One electron on the bare nuclei of C₃H₅NO₂ (SMILES C=C(N)C(=O)O)

The 11 nuclei of C₃H₅NO₂ are fixed by this idealized Z-matrix, in bohr and degrees:
C1
C2 C1 2.55
N3 C2 2.6 C1 123
C4 C2 2.85 C1 120 N3 180
O5 C4 2.3 C2 124 C1 170
O6 C4 2.55 C2 115 C1 −10
H7 C1 2.05 C2 122 N3 180
H8 C1 2.05 C2 121 N3 0
H9 N3 1.95 C2 111 C1 −160
H10 N3 1.9 C2 113 C1 −30
H11 O6 1.85 C4 103 C2 180
One nonrelativistic electron in ℝ³ has H = −½Δ − Σ Zᵢ/rᵢ in atomic units. We enclose the deepest levels of this ion, C₃H₅NO₂⁴⁵⁺.

Bounds are rounded outwards (lower ones down, upper ones up). Percentages come from the printed numbers.

Near a nucleus Z, the other 10 attract by Φ + U₁ + U₂ + …, where the multipole Uₗ has the angular mean square (Mₗrˡ)²/(2l+1), so M₁ is the field. Its 1s level should be near e = −Z²/2 − Φ. Distances are shown rounded, but all sums use them unrounded.
C1: Φ = 6/2.55 + 7/4.53 + 6/4.68 + 8/6.79 + 8/5.22 + 2×1/2.05 + 1/6.10 + 1/4.85 + 1/7.03 ≈ 9.381, so e ≈ −27.381. The fields, 0.92 from C2, 0.34 from N3, 0.29 from O6, 0.27 from C4 and 6 more, combine to M₁ = 1.60; M₂ = 0.494 and M₃ = 0.206.
C2: Φ = 6/2.55 + 7/2.6 + 6/2.85 + 8/4.55 + 8/4.56 + 1/4.03 + 1/4.01 + 2×1/3.77 + 1/6.05 ≈ 11.856, so e ≈ −29.856. The fields, 1.0 from N3, 0.92 from C1, 0.74 from C4, 0.39 from O5 and 6 more, combine to M₁ = 0.418; M₂ = 0.631 and M₃ = 0.312.
N3: Φ = 6/4.53 + 6/2.6 + 6/4.65 + 8/5.34 + 8/6.88 + 1/6.39 + 1/5.04 + 1/1.95 + 1/1.9 + 1/8.11 ≈ 9.101, so e ≈ −33.601. The fields, 0.89 from C2, 0.29 from C1, 0.28 from O5, 0.28 from C4 and 6 more, combine to M₁ = 1.58; M₂ = 0.419 and M₃ = 0.224.
C4: Φ = 6/4.68 + 6/2.85 + 7/4.65 + 8/2.3 + 8/2.55 + 1/5.11 + 1/6.57 + 1/4.71 + 1/6.22 + 1/3.47 ≈ 12.518, so e ≈ −30.518. The fields, 1.5 from O5, 1.2 from O6, 0.74 from C2, 0.32 from N3 and 6 more, combine to M₁ = 0.154; M₂ = 0.828 and M₃ = 0.454.
O5: Φ = 6/6.79 + 6/4.55 + 7/5.34 + 6/2.3 + 8/4.22 + 1/7.39 + 1/8.53 + 1/4.51 + 1/7.04 + 1/4.15 ≈ 8.871, so e ≈ −40.871. The fields, 1.1 from C4, 0.45 from O6, 0.29 from C2, 0.25 from N3 and 6 more, combine to M₁ = 2.10; M₂ = 0.609 and M₃ = 0.224.
O6: Φ = 6/5.22 + 6/4.56 + 7/6.88 + 6/2.55 + 8/4.22 + 1/4.60 + 1/7.26 + 1/7.22 + 1/8.29 + 1/1.85 ≈ 8.886, so e ≈ −40.886. The fields, 0.92 from C4, 0.45 from O5, 0.29 from H11, 0.29 from C2 and 6 more, combine to M₁ = 1.77; M₂ = 0.464 and M₃ = 0.190.

Cutting space into disjoint balls and their exterior, with Neumann conditions, lowers every level. For a nucleus alone in a ball of radius d, the slopes of hydrogen's regular s and p solutions at Zd give floors, in units of Z²: O (d = 0.7) has its first two levels above −0.503×64 and −0.181×64; N (d = 0.8) has its first two levels above −0.503×49 and −0.181×49; C (d = 0.8) has its first two levels above −0.509×36 and −0.193×36; H (d = 0.5) has no level under −3.056. In C4's ball the others attract by at most Σ Z/(distance − 0.8) ≈ 6/3.88 + 6/2.05 + 7/3.85 + 8/1.5 + 8/1.75 + 1/4.31 + 1/5.77 + 1/3.91 + 1/5.42 + 1/2.67, which rounds up to 17.5. The exterior's potential is harmonic, so it is lowest on some ball's surface. For each ball, here are that attraction, the floors under its first two levels, and the floor under the potential on its surface.
ball | others | first | second | surface
C1 | 12.2 | −30.6 | −19.2 | −19.7
C2 | 16.0 | −34.4 | −23.0 | −23.5
N3 | 12.0 | −36.7 | −20.9 | −20.8
C4 | 17.5 | −35.9 | −24.5 | −25.0
O5, O6 | 11.1 | −43.3 | −22.7 | −22.6
H11 (the worst H) | 13.6 | −16.7 | – | −15.6
So at most 6 levels lie under ρ = −25, set by C4's surface, and the ground energy is at least −43.3, against −1058 for the united atom.

With that count, Temple's lower bound lies about σ²/(−25 − e) under the energy of a trial function with variance σ². A plain 1s has σ² ≈ M₁²/Z² + 9M₂²/2Z⁴ + 45M₃²/Z⁶. The factor 1 + Σ Uₗ(1/(lZ²) + r/((l+1)Z)), over l ≤ L, cancels those multipoles and gains about 9M₁²/4Z⁴ + 15M₂²/2Z⁶ + 525M₃²/8Z⁸.
C1: σ² ≈ 1.60²/36 + 0.494²/288 + 0.206²/1037 ≈ 0.072, and with every remainder bounded it is at most 0.073, costing 0.073/2.38 = 0.031. Polarizing gains 0.0044 + 3.9×10⁻⁵ + 1.7×10⁻⁶, and leaves σ² ≤ 0.0016, 0.00027, 0.00020 for L = 1, 2, 3.
C2: σ² ≈ 0.418²/36 + 0.631²/288 + 0.312²/1037 ≈ 0.0063, and with every remainder bounded it is at most 0.0065, costing 0.0065/4.86 = 0.0013. Polarizing gains 0.00030 + 6.4×10⁻⁵ + 3.8×10⁻⁶, and leaves σ² ≤ 0.0016, 0.00012, 9.5×10⁻⁶ for L = 1, 2, 3.
N3: σ² ≈ 1.58²/49 + 0.419²/534 + 0.224²/2614 ≈ 0.051, and with every remainder bounded it is at most 0.052, costing 0.052/8.60 = 0.0060. Polarizing gains 0.0023 + 1.1×10⁻⁵ + 5.7×10⁻⁷, and leaves σ² ≤ 0.00054, 7.6×10⁻⁵, 5.1×10⁻⁵ for L = 1, 2, 3.
C4: σ² ≈ 0.154²/36 + 0.828²/288 + 0.454²/1037 ≈ 0.0032, and with every remainder bounded it is at most 0.0034, costing 0.0034/5.52 = 0.00062. Polarizing gains 4.1×10⁻⁵ + 0.00011 + 8.1×10⁻⁶, and leaves σ² ≤ 0.0028, 0.00027, 3.0×10⁻⁵ for L = 1, 2, 3.
O5: σ² ≈ 2.10²/64 + 0.609²/910 + 0.224²/5825 ≈ 0.069, and with every remainder bounded it is at most 0.070, costing 0.070/15.9 = 0.0044. Polarizing gains 0.0024 + 1.1×10⁻⁵ + 2.0×10⁻⁷, and leaves σ² ≤ 0.00064, 6.1×10⁻⁵, 4.8×10⁻⁵ for L = 1, 2, 3.
O6: σ² ≈ 1.77²/64 + 0.464²/910 + 0.190²/5825 ≈ 0.049, and with every remainder bounded it is at most 0.050, costing 0.050/15.9 = 0.0031. Polarizing gains 0.0017 + 6.2×10⁻⁶ + 1.4×10⁻⁷, and leaves σ² ≤ 0.00036, 3.3×10⁻⁵, 2.5×10⁻⁵ for L = 1, 2, 3.

Lehmann's method treats the 6 functions together: if (H−λ)(H−ρ) is negative on the span of m of them, m levels lie between λ and ρ. Terms between sites are bounded by Cauchy–Schwarz. This and Ritz's upper bounds take 0.7 s of interval arithmetic. The table has each level's enclosure without polarization, its widths before rounding as L grows, and the best enclosure.
level | near | L=0 | widths at L=1, 2, 3 | best | width/Φ
1 | O6 | [−40.8888, −40.8856] | 2×10⁻⁵, 2×10⁻⁶, 1×10⁻⁶ | [−40.887389, −40.887386] | 3×10⁻⁵%
2 | O5 | [−40.8754, −40.8709] | 4×10⁻⁵, 3×10⁻⁶, 3×10⁻⁶ | [−40.873371, −40.873367] | 5×10⁻⁵%
3 | N3 | [−33.6068, −33.6007] | 6×10⁻⁵, 8×10⁻⁶, 5×10⁻⁶ | [−33.603152, −33.603145] | 8×10⁻⁵%
4 | C4 | [−30.51856, −30.51793] | 0.0005, 5×10⁻⁵, 7×10⁻⁶ | [−30.518102, −30.518094] | 6×10⁻⁵%
5 | C2 | [−29.8570, −29.8556] | 0.0003, 2×10⁻⁵, 3×10⁻⁶ | [−29.856003, −29.855999] | 3×10⁻⁵%
6 | C1 | [−27.412, −27.381] | 0.0006, 0.0001, 8×10⁻⁵ | [−27.38594, −27.38585] | 0.001%

The O levels spread over at least 0.0140, from O6 up to O5. The C levels spread over at least 3.13, from C4 up to C1. To more digits C1's e is in [−27.3813550, −27.3813549], so level 6 lies between 0.00449 and 0.00459 below it. The balls' −43.3 was 5.9% too low.